Barta and Temple with polynomials for a quadratic-plus-quartic potential in a disc

(a) A particle in the unit disc, with ψ = 0 on the boundary, has H = −∇² + V with V = 12r² − 4r⁴ (ħ²/2m = 1). E₀ is its lowest energy. Enclose E₀.
(b) As in (a), with V = 20r² − 4r⁴.

Bounds are rounded outwards (lower ones down, upper ones up), the second level without V is rounded down, and energy variances are rounded up. Gaps and percentages come from the rounded numbers as printed.

(a) The ground state has no node, so work among radial states. Here ∇²ψ = ψ″ + ψ′/r, with weight r.

If ψ > 0 inside, Barta's inequality gives E₀ ≥ inf U, where U = Hψ/ψ.

For ψ = (1 − r²)(1 − r²/3) = 1 − 4r²/3 + r⁴/3, Hψ = 16/3 + 20r²/3 − 20r⁴ + 28r⁶/3 − 4r⁸/3, and
  (3 − r²)(U − 16/3) = 124r²/3 − 24r⁴ + 4r⁶ = 4r²(r² − 3)² + 16r²/3 ≥ 0
so E₀ ≥ 16/3 > 5.3333.

For ψ = (1 − r²)(1 − 9r²/10 + r⁴/2) = 1 − 19r²/10 + 7r⁴/5 − r⁶/2, Hψ = 38/5 − 52r²/5 − 44r⁴/5 + 122r⁶/5 − 58r⁸/5 + 2r¹⁰, and
  (1 − r)(1 + r)(10 − 9r² + 5r⁴)(U − 38/5) = 202r²/5 − 972r⁴/5 + 282r⁶ − 116r⁸ + 20r¹⁰ = r²(r² − 1/2)²[20(r² − 12/5)² + 152/45] + (2809/45)r²(r² − 22/53)² ≥ 0
so E₀ ≥ 38/5 = 7.6.

Without V the second level of this sector is j² > 30, with j the second zero of the Bessel function of order 0. As
  V = 12r² − 4r⁴ = r²(12 − 4r²) ≥ 0
H's second level is E₁ ≥ 30 = ρ. If E₁ ≥ ρ, then (H − E₀)(H − ρ) ≥ 0, so a state of mean energy η < ρ and variance σ² gives Temple's bounds η − σ²/(ρ − η) ≤ E₀ ≤ η.

For ψ = 1 − 7r²/4 + r⁴ − r⁶/4, (H − 8)ψ = −1 + 10r² − 24r⁴ + 21r⁶ − 7r⁸ + r¹⁰. Averaging over the normalized measure, ⟨rⁿ⟩ = 2/(n + 2). Then
  ‖ψ‖² = ⟨1 − 7r²/2 + 81r⁴/16 − 4r⁶ + 15r⁸/8 − r¹⁰/2 + r¹²/16⟩ = 1 − 7/4 + 27/16 − 1 + 3/8 − 1/12 + 1/112 = 5/21
  (ψ, (H − 8)ψ) = ⟨−1 + 47r²/4 − 85r⁴/2 + 293r⁶/4 − 281r⁸/4 + 161r¹⁰/4 − 14r¹² + 11r¹⁴/4 − r¹⁶/4⟩ = −1 + 47/8 − 85/6 + 293/16 − 281/20 + 161/24 − 2 + 11/32 − 1/36 = −7/1440
  ‖(H − 8)ψ‖² = ⟨1 − 20r² + 148r⁴ − 522r⁶ + 1010r⁸ − 1150r¹⁰ + 797r¹² − 342r¹⁴ + 91r¹⁶ − 14r¹⁸ + r²⁰⟩ = 1 − 10 + 148/3 − 261/2 + 202 − 575/3 + 797/7 − 171/4 + 91/9 − 7/5 + 1/11 = 1051/13860
so η = 8 + (−7/1440)/(5/21) = 19151/2400 and σ² = (1051/13860)/(5/21) − (49/2400)² < 0.319. Thus E₀ ≥ 19151/2400 − 0.319/(30 − 19151/2400) > 7.9650.

So 7.9650 ≤ E₀ ≤ 7.9796, a gap of 0.25% of the kinetic energy (5.89). Numerically (uncertified) E₀ ≈ 7.97043. On the same scale the lower bounds 5.3333, 7.6000 and 7.9650 miss it by 45%, 6.3% and 0.092%, and the upper by 0.16%.

(b) For ψ = (1 − r²)(1 − r²/3) = 1 − 4r²/3 + r⁴/3, Hψ = 16/3 + 44r²/3 − 92r⁴/3 + 12r⁶ − 4r⁸/3, and
  (3 − r²)(U − 16/3) = 196r²/3 − 32r⁴ + 4r⁶ = 4r²(r² − 4)² + 4r²/3 ≥ 0
so E₀ ≥ 16/3 > 5.333.

For ψ = (1 − r²)(1 − 6r²/5 + 4r⁴/5) = 1 − 11r²/5 + 2r⁴ − 4r⁶/5, Hψ = 44/5 − 12r² − 96r⁴/5 + 244r⁶/5 − 24r⁸ + 16r¹⁰/5, and
  (1 − r)(1 + r)(5 − 6r² + 4r⁴)(U − 44/5) = 184r²/5 − 184r⁴ + 1396r⁶/5 − 120r⁸ + 16r¹⁰ = r²(r² − 1/2)²[(1 − r²)(88 − 16r²) + 53/5] + (363/5)r²(r² − 9/22)² ≥ 0
so E₀ ≥ 44/5 = 8.8.

As
  V = 20r² − 4r⁴ = r²(20 − 4r²) ≥ 0
H's second level is E₁ ≥ 30 = ρ.

For ψ = 1 − 2r² + 7r⁴/5 − 2r⁶/5, (H − 9)ψ = −1 + 78r²/5 − 211r⁴/5 + 198r⁶/5 − 68r⁸/5 + 8r¹⁰/5. Averaging over the normalized measure, ⟨rⁿ⟩ = 2/(n + 2). Then
  ‖ψ‖² = ⟨1 − 4r² + 34r⁴/5 − 32r⁶/5 + 89r⁸/25 − 28r¹⁰/25 + 4r¹²/25⟩ = 1 − 2 + 34/15 − 8/5 + 89/125 − 14/75 + 4/175 = 188/875
  (ψ, (H − 9)ψ) = ⟨−1 + 88r²/5 − 374r⁴/5 + 3656r⁶/25 − 3953r⁸/25 + 2528r¹⁰/25 − 952r¹²/25 + 192r¹⁴/25 − 16r¹⁶/25⟩ = −1 + 44/5 − 374/15 + 914/25 − 3953/125 + 1264/75 − 136/25 + 24/25 − 16/225 = 118/1125
  ‖(H − 9)ψ‖² = ⟨1 − 156r²/5 + 8194r⁴/25 − 34896r⁶/25 + 76089r⁸/25 − 94244r¹⁰/25 + 69148r¹²/25 − 30304r¹⁴/25 + 7792r¹⁶/25 − 1088r¹⁸/25 + 64r²⁰/25⟩ = 1 − 78/5 + 8194/75 − 8724/25 + 76089/125 − 47122/75 + 69148/175 − 3788/25 + 7792/225 − 544/125 + 64/275 = 4076/17325
so η = 9 + (118/1125)/(188/875) = 8027/846 and σ² = (4076/17325)/(188/875) − (413/846)² < 0.857. Thus E₀ ≥ 8027/846 − 0.857/(30 − 8027/846) > 9.446.

So 9.446 ≤ E₀ ≤ 9.489, a gap of 0.70% of the kinetic energy (6.11). Numerically (uncertified) E₀ ≈ 9.4683. On the same scale the lower bounds 5.333, 8.800 and 9.446 miss it by 68%, 11% and 0.36%, and the upper by 0.34%.